4 to 45 fermions held together by a power-law potential in two dimensions

N identical fermions move in the two-dimensional continuum at zero total momentum, with H = Σpᵢ²/2m + Σv(rᵢⱼ) over all pairs and v(r) = r^(5/2). Units are ħ = m = 1. They have three spin states. Bound the bottom E of the spectrum when these hold 2 + 1 + 1, 4 + 4 + 4, 8 + 8 + 7 or 15 + 15 + 15 particles.

Bounds are rounded outwards (lower ones down, upper ones up), with each boson energy in the summary rounded up. Gaps come from the printed numbers.

Pairs. At zero total momentum H is the sum over pairs of ap² + v with a = 2/N (Hall–Post), so an even pair is above that operator's lowest even level, and an odd pair above its lowest odd one. Even pairs outnumber odd ones by at most Σ(column − row) over the Young diagram whose columns are the spin populations.
Stars. H is also half the sum, over each choice of a central particle, of the others moving independently around it in ap² + v with a = 1/(N − 1) (Lévy-Leblond). They must fill its levels by Pauli's rule. Let Fₙ be the sum of the lowest n states; labels such as 1p count the levels within a partial wave. A spin state with n particles then contributes [(N − n)Fₙ + nFₙ₋₁]/2.
Upper bounds come from determinants of oscillator orbitals, the lowest being exp(−r²/2s), filled in the order x, y, xx, xy, …. With Q quanta, their internal kinetic energy is (Q + (N − 1))/2s, and their potential energy is a sum of Talmi integrals Iₖ, the means of v in the densities r²ᵏ exp(−r²/2s). As v is convex in r², any tangent α + λr² lies below it, and that solvable problem bounds E from the same side (envelope theory).

N = 2 + 1 + 1. At a = 1/2 the even and odd levels are at least 1.428 and 3.010. The diagram gives 2, so at least 2 of the 6 pairs are odd, and E ≥ 4 × 1.428 + 2 × 3.010 ≥ 11.73. At a = 1/3 the lowest states are at or above 1.140 (1s) and 2.403 (1p ×2), so E ≥ F₂ + 4 F₁ = 1 × 3.543 + 4 × 1.140 ≥ 8.10. The determinant has Q = 1 and ⟨H⟩ = 2/s + 4I₀ + 2I₁. At s = 0.306, I₀, I₁, … ≈ 0.6133, 1.380, so ⟨H⟩ ≈ 6.54 + 5.21 and E ≤ 11.75. The tangent at r = 0.928 has α ≈ −0.20740 and λ ≈ 1.2042, so E ≥ 6α + 4√(8λ) ≥ 11.17.

N = 4 + 4 + 4. At a = 1/6 the even and odd levels are at least 0.775 and 1.635. The diagram gives −6, so at least 36 of the 66 pairs are odd, and E ≥ 30 × 0.775 + 36 × 1.635 ≥ 82.1. At a = 1/11 the lowest states are at or above 0.553 (1s), 1.167 (1p ×2) and 1.815 (1d ×2), so E ≥ 12 F₄ + 6 F₃ = 12 × 4.702 + 6 × 2.887 ≥ 73.7. The determinant has Q = 12 and ⟨H⟩ = 11.5/s + (1467/64)I₀ + (465/16)I₁ + (129/32)I₂ + (81/16)I₃ + (315/64)I₄. At s = 0.18, I₀, I₁, … ≈ 0.31594, 0.71087, 1.1552, 1.6365, 2.1479, so ⟨H⟩ ≈ 63.889 + 51.415 and E ≤ 115.4. The tangent at r = 0.887 has α ≈ −0.1852 and λ ≈ 1.177, so E ≥ 66α + 23√(24λ) ≥ 110.0.

N = 8 + 8 + 7. At a = 2/23 the even and odd levels are at least 0.540 and 1.139. The diagram gives −55, so at least 154 of the 253 pairs are odd, and E ≥ 99 × 0.540 + 154 × 1.139 ≥ 228.8. At a = 1/22 the lowest states are at or above 0.376 (1s), 0.794 (1p ×2), 1.235 (1d ×2), 1.260 (2s) and 1.692 (1f ×2), so E ≥ 15 F₈ + 16 F₇ + 3.5 F₆ = 15 × 9.078 + 16 × 7.386 + 3.5 × 5.694 ≥ 274.2. The determinant has Q = 39 and ⟨H⟩ ≈ 30.5/s + 2386.5 s^(5/4). At s = 0.13, ⟨H⟩ ≈ 234.62 + 186.29 and E ≤ 421.0. The tangent at r = 0.869 has α ≈ −0.1760 and λ ≈ 1.165, so E ≥ 253α + 61√(46λ) ≥ 402.0.

N = 15 + 15 + 15. At a = 2/45 the even and odd levels are at least 0.3721 and 0.7846. The diagram gives −270, so at least 630 of the 990 pairs are odd, and E ≥ 360 × 0.3721 + 630 × 0.7846 ≥ 628.2. At a = 1/44 the lowest states are at or above 0.2564 (1s), 0.5406 (1p ×2), 0.8404 (1d ×2), 0.8573 (2s), 1.1512 (1f ×2), 1.1752 (2p ×2), 1.4707 (1g ×2), 1.4987 (2d ×2) and 1.5102 (3s), so E ≥ 45 F₁₅ + 22.5 F₁₄ = 45 × 15.9775 + 22.5 × 14.4673 ≥ 1044.5. The determinant has Q = 120 and ⟨H⟩ ≈ 82/s + 13496.53 s^(5/4). At s = 0.0937, ⟨H⟩ ≈ 875.13 + 699.68 and E ≤ 1574.9. The tangent at r = 0.854 has α ≈ −0.168494 and λ ≈ 1.15515, so E ≥ 990α + 164√(90λ) ≥ 1505.3.

Summary. The first bound puts every pair in the even level. The gap is between the best lower bound and the upper one, relative to the trial state's kinetic energy.
N | no Pauli rule | parity | stars | envelope | upper bound | gap
2 + 1 + 1 | 8.56 | 11.73 | 8.10 | 11.17 | 11.75 | 0.31% (parity)
4 + 4 + 4 | 51.1 | 82.1 | 73.7 | 110.0 | 115.4 | 8.5% (envelope)
8 + 8 + 7 | 136.6 | 228.8 | 274.2 | 402.0 | 421.0 | 8.1% (envelope)
15 + 15 + 15 | 368.3 | 628.2 | 1044.5 | 1505.3 | 1574.9 | 8.0% (envelope)
Subtracting the energy of a Gaussian state of as many bosons proves that antisymmetry costs at least 11.73 − 8.58 = 3.15 for N = 4, 110.0 − 51.3 = 58.7 for N = 12, 402.0 − 136.9 = 265.1 for N = 23 and 1505.3 − 368.9 = 1136.4 for N = 45.